Certified bond orders and charges of a C₁₁H₁₁ cation with one hexagon in the Pariser–Parr–Pople model

The neutral parent is C₁₁H₁₁, with the SMILES [CH2]c1c(C=C)cccc1C=C. Its 11 carbons, numbered in that order, have one π orbital each, and the 11 bonds are 1–2–3–4–5, 6–7–8–9–10–11, 2–9 and 3–6. The Hamiltonian is H = −t Σ hᵢⱼ + U Σ nᵢ↑nᵢ↓ + Σ Vᵢⱼ(nᵢ − 1)(nⱼ − 1), where hᵢⱼ = Σσ (c†ᵢσ cⱼσ + h.c.) hops along a bond. Here t = 2.4 eV and U = 11.26 eV. The geometry is idealized as flat, with bonds of 1.4 Å, regular rings, radial bonds from the rings and 120° angles in the chains; 2–3–4–5 and 2–9–10–11 are trans. The last sum has each pair of atoms once. At r Å apart, Vᵢⱼ is Ohno's form U/√(1 + (Ur/14.4)²) rounded to 0.01 eV, which at the shortest distances gives 7.59 eV at 1.40 Å, 5.25 eV at 2.425 Å and 4.68 eV at 2.80 Å.

Consider the lowest state of this finite lattice model with 10 π electrons and total spin S = Sᶻ = 0, or the equal mixture if there are several. We bound its expectation values of 12 local operators X, such as h₄₅, n₄, n₁↑n₁↓ and S₄·S₅. A bond's order is ⟨hᵢⱼ⟩/2.

Bounds are rounded outwards (lower ones down, upper ones up, after a tiny safety margin that can shift even round values). Ratios and percentages come from the printed numbers.

The Hückel levels are ±5.527, ±3.883, ±3.127, ±2.400, ±1.483 and 0 eV, so 10 free electrons close a shell below a gap of 1.483 eV. Atom by atom, the frontier orbitals are (0, 0, 0.26, −0.26, −0.43, 0.43, 0, −0.43, −0.26, 0.26, 0.43) at −1.483 eV and (0.67, 0, −0.33, 0, 0.33, 0, 0.33, 0, −0.33, 0, 0.33) at 0 eV. A Lanczos vector of spin 0 over 213,444 determinants shows that the lowest singlet has ⟨H⟩ ≤ −26.0098 eV, against −24.5193 eV for the best determinant found, a correlation energy of 1.4905 eV. So that singlet's ⟨X⟩ lies between the least and greatest values over all moments that obey its ceiling on ⟨H⟩, make ⟨A†B⟩ a positive semidefinite matrix, and have ⟨A†Z⟩ = 0 for Z = Σnᵢ − 10 and the total Sᶻ and S⁺. They are also invariant under spin rotations and the symmetry (3↔9, 4↔10, 5↔11, 6↔8). A and B run over 1, cᵢσ, nᵢ, nᵢ↑nᵢ↓, cᵢ↑cᵢ↓ and the spins Sᵢ and the families below, together with adjoints, spin-rotated images and i ↔ j.

level | added | moments | ⟨H⟩ ≥ | room under the ceiling | room/correlation energy | seconds for all X
1 | nᵢ↓cᵢ↑ on the 11 atoms | 316 | −30.8006 | 4.7908 | 321% | 2.2
2 | c†ᵢσ cⱼσ′ and cᵢσ cⱼσ′ on the 11 bonds | 672 | −27.7283 | 1.7185 | 115% | 9.6
3 | Sᶻᵢcⱼ↑ + S⁻ᵢcⱼ↓ on the 11 bonds; nᵢcⱼ↑ on the 11 bonds | 1416 | −26.9106 | 0.9008 | 60% | 53
4 | stationarity conditions, ⟨[H, A†B]⟩ = 0, true of any eigenstate, for A and B of the form cᵢ↑ or nᵢ↓cᵢ↑ | 1522 | −26.9104 | 0.9006 | 60% | 68

Each end of each interval on ⟨X⟩ has its own verified certificate.

X | free electrons | level 1 | level 2 | level 3 | level 4 | symmetry-averaged trial state
h₁₂ | 1.406 | [−0.93, 2.01] | [0.24, 1.94] | [0.656, 1.869] | [0.658, 1.825] | 1.499
h₂₃ | 0.925 | [−0.39, 1.42] | [0.26, 1.33] | [0.394, 1.209] | [0.421, 1.205] | 0.804
h₃₄ | 0.909 | [−0.38, 1.86] | [0.26, 1.58] | [0.401, 1.414] | [0.412, 1.413] | 0.852
h₃₆ | 1.264 | [−0.17, 1.91] | [0.52, 1.69] | [0.712, 1.565] | [0.712, 1.559] | 1.274
h₄₅ | 1.746 | [0.12, 2.01] | [0.79, 1.95] | [1.040, 1.898] | [1.040, 1.878] | 1.655
h₄₅ − h₂₃ | 0.821 | [−0.89, 2.07] | [−0.23, 1.40] | [0.082, 1.262] | [0.083, 1.218] | 0.851
n₁ | 0.556 | [−0.01, 1.81] | [0.14, 1.39] | [0.265, 1.193] | [0.450, 1.014] | 0.661
n₄ | 1.000 | [0.28, 1.67] | [0.54, 1.43] | [0.688, 1.326] | [0.823, 1.138] | 1.046
n₁↑n₁↓ | 0.077 | [−0.01, 0.83] | [−0.01, 0.43] | [−0.001, 0.294] | [0.000, 0.223] | 0.049
n₂↑n₂↓ | 0.250 | [−0.01, 0.88] | [0.00, 0.63] | [0.028, 0.519] | [0.064, 0.390] | 0.238
S₂·S₃ | −0.080 | [−0.68, 0.68] | [−0.42, 0.15] | [−0.274, 0.059] | [−0.273, 0.058] | −0.073
S₄·S₅ | −0.286 | [−0.72, 0.72] | [−0.60, −0.03] | [−0.541, −0.137] | [−0.535, −0.142] | −0.383

Level 3 proves that bond 4–5 has a higher order than 2–3. No level proves that the interaction lowers ⟨n₁↑n₁↓⟩, that the interaction lowers ⟨S₄·S₅⟩, that atom 4 has a negative π charge or that atom 1 has a positive π charge, as in the trial state. Subtracting level 4's intervals of h₄₅ and h₂₃ would give [−0.165, 1.457], 1.43 times as wide as bounding the difference itself. Stationarity narrows the intervals by 1% for S₂·S₃ up to 51% for n₄.

A worse trial state raises the ceiling. At level 3 the interval for h₂₃ then grows like this:

ceiling raised by | room | interval | width/√room
0 | 0.9008 | [0.394, 1.209] | 0.86
0.9 | 1.8008 | [0.157, 1.315] | 0.86
3 | 3.9008 | [−0.264, 1.409] | 0.85
10 | 10.9008 | [−1.097, 1.415] | 0.76

From the first row to the third, the width goes as the room to the power 0.49, near the ½ expected if the least energy at fixed ⟨X⟩ is quadratic in ⟨X⟩.